Rydberg blockade on a king's graph with vacancies (24 atoms), at detuning Δ = 3

24 atoms sit on a square grid of spacing 1 (dots are empty):
  1  2  3  .  4  5
  6  7  8  .  9 10
  . 11 12 13 14  .
 15 16 17 18  . 19
 20 21 22 23  . 24
A radius of 1.6 blockades 56 pairs. No such pair may be doubly excited. In units of half the Rabi frequency, H = −Σ σˣᵢ − Δk on the allowed configurations, where k counts excited atoms and Δ = 3. Bound the lowest energy E₀.

Bounds, including those on Hψ/ψ, ⟨k⟩ and the cliques' levels, are rounded outwards (lower ones down, upper ones up). Widths come from the printed bounds.

Keeping the blockade only inside the cliques {1,2,6}, {3}, {4,5,9,10}, {7,8,11,12}, {13,14}, {15,16,20,21}, {17,18,22,23}, {19,24} enlarges the space, which can only lower the energy. Each clique is then a superatom whose drive grows as √size, with lowest level −(3 + √(9 + 4×4))/2 = −4, −(3 + √(9 + 4×3))/2 > −3.792, −(3 + √(9 + 4×2))/2 > −3.562 and −(3 + √(9 + 4×1))/2 > −3.303, so E₀ ≥ −4×4 − 3.792 − 2×3.562 − 3.303 = −30.219.

Off-diagonal elements are ≤ 0, so E₀ ≥ min Hψ/ψ for any ψ > 0 (Barta). The N(k) configurations with k excitations leave at most F(k) atoms free to be excited. Take ψ = 1.2ᵏ. Then Hψ/ψ (last column) is lowest for an excited set that leaves the most free:
k | N | such a set | its free atoms | F | −k/1.2 − 3k − 1.2F ≥
0 | 1 | {} | {1…24} | 24 | −28.8
1 | 24 | {24} | {1…18,20,21,22,23} | 22 | −30.24
2 | 220 | {1,3} | {4,5,9…24} | 18 | −29.27
3 | 994 | {1,3,24} | {4,5,9…18,20,21,22,23} | 16 | −30.7
4 | 2372 | {1,3,4,24} | {11…18,20,21,22,23} | 12 | −29.74
5 | 2976 | {1,3,4,14,24} | {11,12,15,16,17,20,21,22,23} | 9 | −29.97
6 | 1826 | {1,3,4,14,23,24} | {11,12,15,16,20,21} | 6 | −30.2
7 | 474 | {1,3,4,12,14,23,24} | {15,20,21} | 3 | −30.44
8 | 44 | {1,3,4,11,13,19,20,22} | {} | 0 | −30.67
So this ψ gives E₀ ≥ −30.70. From above, ψ = 3.4ᵏ weights the rows by N×11.56ᵏ, mostly k = 5 (1.9%), k = 6 (13.6%), k = 7 (40.7%) and k = 8 (43.7%). The unrounded weights give ⟨k⟩ ≥ 7.258, so E₀ ≤ −(3 + 2/3.4)⟨k⟩ ≤ −26.04.

Now let ψ be any function of k. Barta gives E₀ ≥ −30.34 if every ratio r(k) = ψ(k+1)/ψ(k) has F(k)r(k) ≤ 30.34 − 3k − k/r(k−1). Rounding each down:
  r(0) = 30.34/24 → 1.264
  r(1) = (30.34 − 3 − 1/1.264)/22 → 1.206
  r(2) = (30.34 − 6 − 2/1.206)/18 → 1.26
  r(3) = (30.34 − 9 − 3/1.26)/16 → 1.184
  r(4) = (30.34 − 12 − 4/1.184)/12 → 1.246
  r(5) = (30.34 − 15 − 5/1.246)/9 → 1.258
  r(6) = (30.34 − 18 − 6/1.258)/6 → 1.261
  r(7) = (30.34 − 21 − 7/1.261)/3 → 1.262
and finally 30.34 − 24 − 8/1.262 ≈ 0.00086 ≥ 0. This is a tridiagonal eigenproblem with squared off-diagonals (k+1)F(k) = 24, 44, 54, 64, 60, 54, 42, 24. Rayleigh's upper bound replaces F(k) by its mean (k+1)N(k+1)/N(k), giving 24, 2²×220/24 ≈ 36.7, 3²×994/220 ≈ 40.7, 4²×2372/994 ≈ 38.2, 5²×2976/2372 ≈ 31.4, 6²×1826/2976 ≈ 22.1, 7²×474/1826 ≈ 12.7, 8²×44/474 ≈ 5.94.

Barta's and Rayleigh's bounds, each optimized separately, with parameters counted after symmetry and widths relative to the 3.7073 that driving provably gains below −24:
  ψ(k), from the two tridiagonal eigenvalues (8 parameters): [−30.3367, −26.1193], 114%
  a factor per excited atom (23 parameters, 0.4 s): [−29.0248, −27.6173], 38%
  × a function of k (30 parameters, 0.5 s): [−28.8249, −27.6180], 33%
  × a factor per free atom (47 parameters, 4 s): [−27.9893, −27.6745], 8.5%
  × pair factors at distance 2 in the blockade graph (105 parameters, 18 s): [−27.8832, −27.6785], 5.5%
  eigenvector (all 8931 configurations): [−27.7074, −27.7073]

Eigenvectors also give E₀ ≥ −25.9666 at Δ = 2.75 and −29.4781 at 3.25. By concavity in Δ, the ground state's ⟨k⟩ lies between 4(27.7073 − 25.9666) = 6.9628 and 4(29.4781 − 27.7073) = 7.0832.